Glauber dynamics of the hard-core gas on the Lieb lattice

Every site of the Lieb lattice (each corner site has 4 neighbours; each edge site has 2 neighbours) has a particle (●) or none (○). A configuration's weight has a factor 0 per bond with both ends occupied, 1/3 per particle on corner sites and 1/4 per particle on edge sites. At rate 1 each site is redrawn given the rest. Bound the generator's least nonzero decay rate Δ, for all large periodic systems whose sides are multiples of 6 cells.

All bounds and ranges are rounded outwards (lower limits down, upper ones up). The percentage width comes from the printed bounds.

Dobrushin's bound. A one-site difference between two coupled copies heals at rate 1. It spreads to a neighbour no faster than its influence, the total variation by which it changes that neighbour's law. So Δ ≥ 1 − Σ influence. Throughout, outside neighbours are treated as independent, even if shared or adjacent, which only adds cases. A site's law, as one neighbour (the partner) changes, with one row for each value of its odds:
other neighbours | odds ●:○ without the partner | P(●) if the partner is ●, ○ | influence
corner site:
●●● | 0:1 | 0, 0 | 0
○○○ | 1:3 | 0, 1/4 | 1/4
edge site:
● | 0:1 | 0, 0 | 0
○ | 1:4 | 0, 1/5 | 1/5
Here weighting corner and edge sites 5:4 multiplies each term by the neighbour's weight over the site's, and 1 − max((16/5)·1/5, (5/2)·1/4) gives Δ ≥ 9/25.

Pairs. Minus the generator is a sum H of projectors hₓ = 1 − (conditional average over site x), which commute unless adjacent, so H² ≥ H + Σ{h,h′} over bonds. Also {h,h′} ≥ −c(th + h′/t) for any t > 0, with c the two sites' maximal correlation given the rest. The largest distinct values:
their odds without each other | joint weights | c²
1:3, 1:4 | [[0,4], [3,12]] | 12²/(4·15·3·16) = 1/20
So c ≤ 0.2237. Then weighting corner and edge sites 7:5 multiplies each term by the neighbour's weight over the site's, and 1 − max((20/7)·0.2237, (14/5)·0.2237) gives Δ ≥ 0.360.

Clusters. A semidefinite program shares the products in H² among the bonds and the connected sets of k sites, so that each set's Σb{h,h′} + Σah is ≥ 0 for every boundary. Then Δ ≥ 1 − Σa, summed over the sets that contain a site.
k | shapes | boundary cases | Δ ≥ (each a constant) | Δ ≥ (each a depends on the neighbours) | unknowns in the latter | seconds
2 | 1 | 3 | 0.367 | 0.367 | 2 | 0.02
3 | 2 | 11 | 0.441 | 0.441 | 10 | 0.03
4 | 2 | 18 | 0.478 | 0.478 | 16 | 0.05
5 | 4 | 36 | 0.511 | 0.511 | 35 | 0.2
Without the positive products of non-neighbours, k = 5 gives 0.406.

Upper bound. Δ ≤ ⟨H²⟩/⟨H⟩ for any test function. Take Σεₓuₓ, with u = 1, 0 on ●, ○ and ε alternating in sign, of size 3:2 on corner and edge sites. With dₓ = hₓuₓ, the ratio is 1 + 2Σ_bonds Re(ε*ε′)⟨dd′⟩/Σ_sites |ε|²⟨d²⟩. Each average lies between its extremes over all boundary conditions of a surrounding patch:
patch | ⟨d²⟩ corner | ⟨d²⟩ edge | ⟨dd′⟩ | Δ ≤
6 sites (0.01 s) | 0.09 to 0.165 | 0.098 to 0.141 | 0.0141 to 0.0316 | 0.741
10 sites (0.02 s) | 0.09 to 0.108 | 0.102 to 0.124 | 0.0141 to 0.0241 | 0.656
14 sites (0.05 s) | 0.092 to 0.108 | 0.115 to 0.124 | 0.015 to 0.0181 | 0.634
20 sites (0.8 s) | 0.097 to 0.108 | 0.118 to 0.123 | 0.0159 to 0.0179 | 0.610
Per cell, the last is 1 + (−48·0.0159)/(9·0.108 + 8·0.123). So 0.511 ≤ Δ ≤ 0.610, a width of 16% of the upper bound.